Two-electron density-matrix bounds for H₃NS⁺ with N–S at 3.6 Å, (7e, 5o)

The model geometry is C3v, with these bond lengths in Å: N–S 1.80; each N–H 1.03. Angle: H1–N–H2 108°. From there N–S is set to 3.6 Å, the pieces moving rigidly. H is the Coulomb Hamiltonian of 7 electrons in the 5 natural orbitals of a ²A′ CASSCF/cc-pVDZ solution, with 9 inner orbitals (7 a′, 2 a″) kept full. This finite model is defined by its integrals in double precision, and its lower bounds say nothing about the continuum.

Orbitals (Cs labels; main atomic weights):
1 (a″): S 3p
2 (a′): S 3s
3 (a′): σ(N–S); N 2p 49%, S 3p 46%
4 (a′): S 3p
5 (a′): σ*(N–S); S 3p 54%, N 2p 41%

The determinant Φ with occupations |22210⟩ and unpaired spins up lies at −453.1731 hartree. E is H's lowest doublet eigenvalue, in millihartree (mEh) from there, and −E will be called the correlation energy. How closely does each positivity condition bound E, and what does it forbid?

Energy bounds are rounded outwards (lower ones down, upper ones up). The gaps and percentages that follow come from the printed numbers, and are rounded up where marked ≤.

⟨H⟩ is linear in the one- and two-electron density matrices (the moments), so its minimum under conditions that every state obeys is a lower bound, here certified in interval arithmetic. The minimizing moments are called the optimum. With annihilators a, occupations n = a†a and their total N, ⟨B†B⟩ ≥ 0 for any linear combination B of monomials aa (D), a†a† (Q) or a†a (G). With S_z = S = 1/2, the sum rules are ⟨X(N↑ − 4)⟩ = ⟨X(N↓ − 3)⟩ = ⟨XS₊⟩ = 0 for X = 1 or a†a. They fix 6 ↑↑, 12 ↑↓ and 3 ↓↓ electron pairs, and 0, 2 and 1 hole pairs. The 273 distinct moments fill blocks of these sizes.
operators | A′ | A″
D, Q, ΔS_z = 0 | 17 | 8
D, Q, ΔS_z = ±1 | 6 | 4
G, ΔS_z = 0 | 34 | 16
G, ΔS_z = ±1 | 17 | 8

H couples Φ by V = 219 mEh to a function with occupations |22012⟩ that lies Δ = 122 above it, so those two alone reach about Δ/2 − √(V² + Δ²/4) = −166. Full CI (24 ²A′ functions) gives a state Ψ with the leading weights |22210⟩ 0.498, |22012⟩ 0.289, |22111⟩ 0.213 and occupations 2.000, 2.000, 1.209, 1.000, 0.791. With such a weight, Φ may lie well above the Hartree–Fock determinant, which would make relative gaps look smaller. Ψ proves E ≤ −179.1340 and is numerically exact, so a lower bound's gap to that is its own slack. Among cheaper upper bounds, CISD (20 functions) gives −179.1340, with excitations counted by orbital occupations.

In the ladder, Pauli caps each spin orbital at one electron. An eigenvalue is the least value of a condition's mean square over B with coefficients of norm 1, and the last column has those below −10⁻⁵ of the next two conditions, at each optimum.
conditions | E ≥ | gap | gap over −E | seconds | eigenvalues
D | −2545 | 2365.866 | 1321% | 0.03 | Q −2.5, G −8.9
D+Pauli | −1579 | 1399.866 | 781% | 0.03 | Q −1.0, G −3.6
DQ | −180.223 | 1.089 | 0.61% | 0.04 | G −0.12
DG | −230.2 | 51.066 | 29% | 0.05 | Q −0.21
DQG | −179.1341 | 0.0001 | ≤ 0.000056% | 0.07 | –

D alone lets orbital 2 [S 3s] hold 3.23 electrons, and Pauli closes 41% of the D gap.

The D+Pauli optimum violates Q, for example on orbitals 2 [S 3s], 3 [σ(N–S)] and 5 [σ*(N–S)]. Take B₁ = a†₂↑a†₃↑ and B₂ = a†₂↑a†₅↑.
rounded mean of | Ψ | D+Pauli
B₁†B₁ = (1−n₂↑)(1−n₃↑) = 1 − n₂↑ − n₃↑ + n₂↑n₃↑ | 0.000 | 0.159
B₂†B₂ = (1−n₂↑)(1−n₅↑) = 1 − n₂↑ − n₅↑ + n₂↑n₅↑ | 0.000 | −0.194
B₁†B₂ = −(1 − n₂↑)a†₅↑a₃↑ | 0.000 | 0.952
The last column's −0.194 for B₂ is already impossible, and the cross term makes it worse. For B = B₁ − B₂, ⟨B†B⟩ = 0.159 − 0.194 − 2×0.952 = −1.939, against 0.000 in Ψ. In all, Q closes 99.9% of the D+Pauli gap. Imposing this 2×2 block alone gives E ≥ −1555, or 1.7% of the gain from Q. All of Q on these 3 orbitals gives E ≥ −962, or 44% of that gain.

The DQ optimum violates G, for example on orbitals 3 [σ(N–S)] and 4 [S 3p]. For B = a†₃↑a₄↓, B†B = (1−n₃↑)n₄↓ = n₄↓ − n₃↑n₄↓ has the rounded mean 0.000 in Ψ, but −0.031 in that optimum. In all, G closes 99.99% of the DQ gap. Imposing this inequality alone gives E ≥ −180.136, or 8.0% of the gain from G. All of G on these 2 orbitals gives E ≥ −180.136, or 8.0% of that gain.

The DG optimum violates Q, for example on orbitals 3 [σ(N–S)] and 5 [σ*(N–S)]. Take B₁ = a†₅↑a†₅↓ and B₂ = a†₃↑a†₃↓.
rounded mean of | Ψ | DG
B₁†B₁ = (1−n₅↑)(1−n₅↓) = 1 − n₅↑ − n₅↓ + n₅↑n₅↓ | 0.498 | 0.398
B₂†B₂ = (1−n₃↑)(1−n₃↓) = 1 − n₃↑ − n₃↓ + n₃↑n₃↓ | 0.289 | 0.219
B₁†B₂ = a₅↓a₅↑a†₃↑a†₃↓ = a†₃↑a†₃↓a₅↓a₅↑ | −0.379 | −0.365
In the last column the cross term's size exceeds the Cauchy–Schwarz limit √(0.398×0.219) = 0.295. For B = B₁ + B₂, ⟨B†B⟩ = 0.398 + 0.219 − 2×0.365 = −0.113, against 0.029 in Ψ. In all, Q closes 99.9998% of the DG gap. Imposing this 2×2 block alone gives E ≥ −229.9, or 0.6% of the gain from Q. All of Q on these 2 orbitals gives E ≥ −194.63, or 70% of that gain.

The optima's moments, here and above, are uncertified. In this selection, n with no arrow counts both spins, and S is an orbital's spin.
rounded mean of | Ψ | DQG | DQ
n₁ | 2.000 | 2.000 | 1.832
n₂ | 2.000 | 2.000 | 1.999
n₃ | 1.209 | 1.209 | 1.273
n₄ | 1.000 | 1.000 | 1.000
n₅ | 0.791 | 0.791 | 0.896
a†₅↑a†₅↓a₃↓a₃↑ | −0.379 | −0.379 | −0.316
a†₅↑a†₅↓a₁↓a₁↑ | −0.009 | −0.009 | −0.027
a†₅↑a†₅↓a₂↓a₂↑ | −0.009 | −0.009 | −0.008
S₃·S₄ | −0.106 | −0.106 | −0.122
S₄·S₅ | −0.106 | −0.106 | −0.128

So −179.1341 ≤ E ≤ −179.1340.